Quantum bond vibrations in a C₁₇H₁₃⁺ skeleton with two seven-membered rings and one eight-membered ring

In a Su–Schrieffer–Heeger model without Coulomb terms, 16 π electrons in all, each of spin ½, move on 17 carbon atoms, bonded along 1–2–3–4–5–6–7–1, 2–17–16–15–14–13–3, 4–8–9–10–11–12–13. The one-electron matrix h has −t on each of the 19 bonds, and each t is the coordinate of its own untruncated oscillator, with the potential (t − 1)²/κ and the quantum ω. In units of an unstrained bond's hopping, κ = 0.4 and ω = 0.05. Enclose the ground energy E, counted from the free oscillators' zero-point energy.

Bounds are rounded outwards (lower ones down, upper ones up), and both terms of a bond's energy are rounded so as to lower it. The tables' gaps come from the printed numbers.

At t = 1, det(x + h) = x(x² − 2)(x⁴ − 4x² + 2)(x¹⁰ − 13x⁸ + 58x⁶ − 104x⁴ − 4x³ + 62x² + 12x − 2). The occupied Hückel levels are −2.408, −1.849, −1.848, −1.455, −1.414, −1.318, −0.765, −0.108, which before rounding give −22.332. A Lewis structure that doubles 2–3, 4–5, 6–7, 8–9, 10–11, 12–13, 14–15, 16–17, at t = 1.4, gives E ≤ −8·2.4 = −19.2.

At any geometry the electrons' energy is at least −tr|X| − μ, with X = h − μ, and tr|X| ≤ tr(A + XA⁻¹X)/2 for every matrix A > 0. That is quadratic in the t's, so H lies above a set of softened harmonic oscillators. For μ = 0 and a diagonal A, each atom adds −A/2. A bond gains −ct², with c the mean of 1/A on its two atoms, and its ground energy is −c/(1 − κc) + (ω/2)(√(1 − κc) − 1).
A = 1.9, as in McClelland's bound, gives E ≥ −17·0.95 − 19(0.6667 + 0.0028) = −28.8705. Better, take A = 1.8 on the 13 atoms with two bonds and 2.2 on the four atoms with three bonds:
ten bonds of type 2–2: c = 5/9, 1 − κc = 7/9, energy −0.7143 − 0.003
six bonds of type 2–3: c = 50/99, 1 − κc = 79/99, energy −0.633 − 0.0027
three bonds of type 3–3: c = 5/11, 1 − κc = 9/11, energy −0.5556 − 0.0024
So E ≥ −(13·1.8 + 4·2.2)/2 − 10·0.7173 − 6·0.6357 − 3·0.558 = −28.7612.

From above, relaxing the bonds to t = 1 + κp, with p the bond order, moves the levels to −2.93, −2.30, −2.29, −1.79, −1.76, −1.64, −0.99, −0.20, at an elastic cost of 2.767. From the unrounded levels, that determinant gives E ≤ −25.034, and mixing in states with one phonon and one electron–hole pair gives E ≤ −25.059 (40 ms). The unrounded levels' HOMO–LUMO gap goes from 0.108 to 0.245. The tables give upper minus lower bound relative to the upper bound's gain over Hückel, here 2.727. The choice A = |X|, with μ at the Fermi level, makes the inequality exact at one geometry. At the relaxed one its diagonal is 1.54, 1.91, 1.80, 1.87, 1.58, 1.59, 1.63, 1.52, 1.60, 1.54, 1.60, 1.49, 1.88, 1.57, 1.60, 1.62, 1.55. The first two rows are worked above, and the last bound is a separate certificate with a full matrix A.
A | E ≥ | gap
a number | −28.8705 | 140%
by number of bonds | −28.7612 | 136%
|X| with every t ≈ 1.23 | no bound: the oscillators are unstable | undefined
|X| at the relaxed geometry | no bound: the oscillators are unstable | undefined
optimized (40 ms) | −25.225 | 6.1%

The optimized A leaves frequencies of 0.20 to 0.90 times ω. Against the determinant it loses 0.191, 21% of that in the potential's minimum and 79% in zero-point energy, while the phonon admixture gains 0.025. Uncertified:
bonds | Hückel p | relaxed t | mean t in the lower bound
1–2 | 0.50 | 1.22 | 1.20
1–7 | 0.72 | 1.27 | 1.29
2–3 | 0.59 | 1.24 | 1.23
2–17 | 0.50 | 1.17 | 1.20
3–4 | 0.45 | 1.21 | 1.18
3–13 | 0.45 | 1.14 | 1.18
4–5 | 0.55 | 1.24 | 1.22
4–8 | 0.56 | 1.16 | 1.22
5–6 | 0.69 | 1.26 | 1.28
6–7 | 0.57 | 1.25 | 1.22
8–9 | 0.64 | 1.32 | 1.26
9–10 | 0.62 | 1.18 | 1.24
10–11 | 0.62 | 1.31 | 1.24
11–12 | 0.64 | 1.19 | 1.26
12–13 | 0.56 | 1.29 | 1.22
13–14 | 0.55 | 1.18 | 1.22
14–15 | 0.69 | 1.31 | 1.28
15–16 | 0.57 | 1.19 | 1.22
16–17 | 0.72 | 1.32 | 1.29

one change | range of relaxed t | E ≥, relaxed A | E ≥, optimized A | E ≤ | gap
ω = 0.03 | as above | unstable | −25.163 | −25.050 | 4.2%
ω = 0.3 | as above | unstable | −25.815 | −25.159 | 23%
ω = 0.5 | as above | unstable | −26.196 | −25.221 | 34%
ω = 1 | as above | unstable | −27.029 | −25.341 | 56%
κ = 0.1 | 1.04 to 1.07 | −23.073 | −23.063 | −23.011 | 7.7%
κ = 0.2 | 1.09 to 1.15 | unstable | −23.785 | −23.690 | 7.0%
κ = 0.3 | 1.11 to 1.23 | unstable | −24.505 | −24.369 | 6.7%
κ = 1.2 | 1.36 to 2.08 | unstable | −31.093 | −30.771 | 3.8%
κ = 1.5 | 1.42 to 2.37 | unstable | −33.352 | −32.968 | 3.6%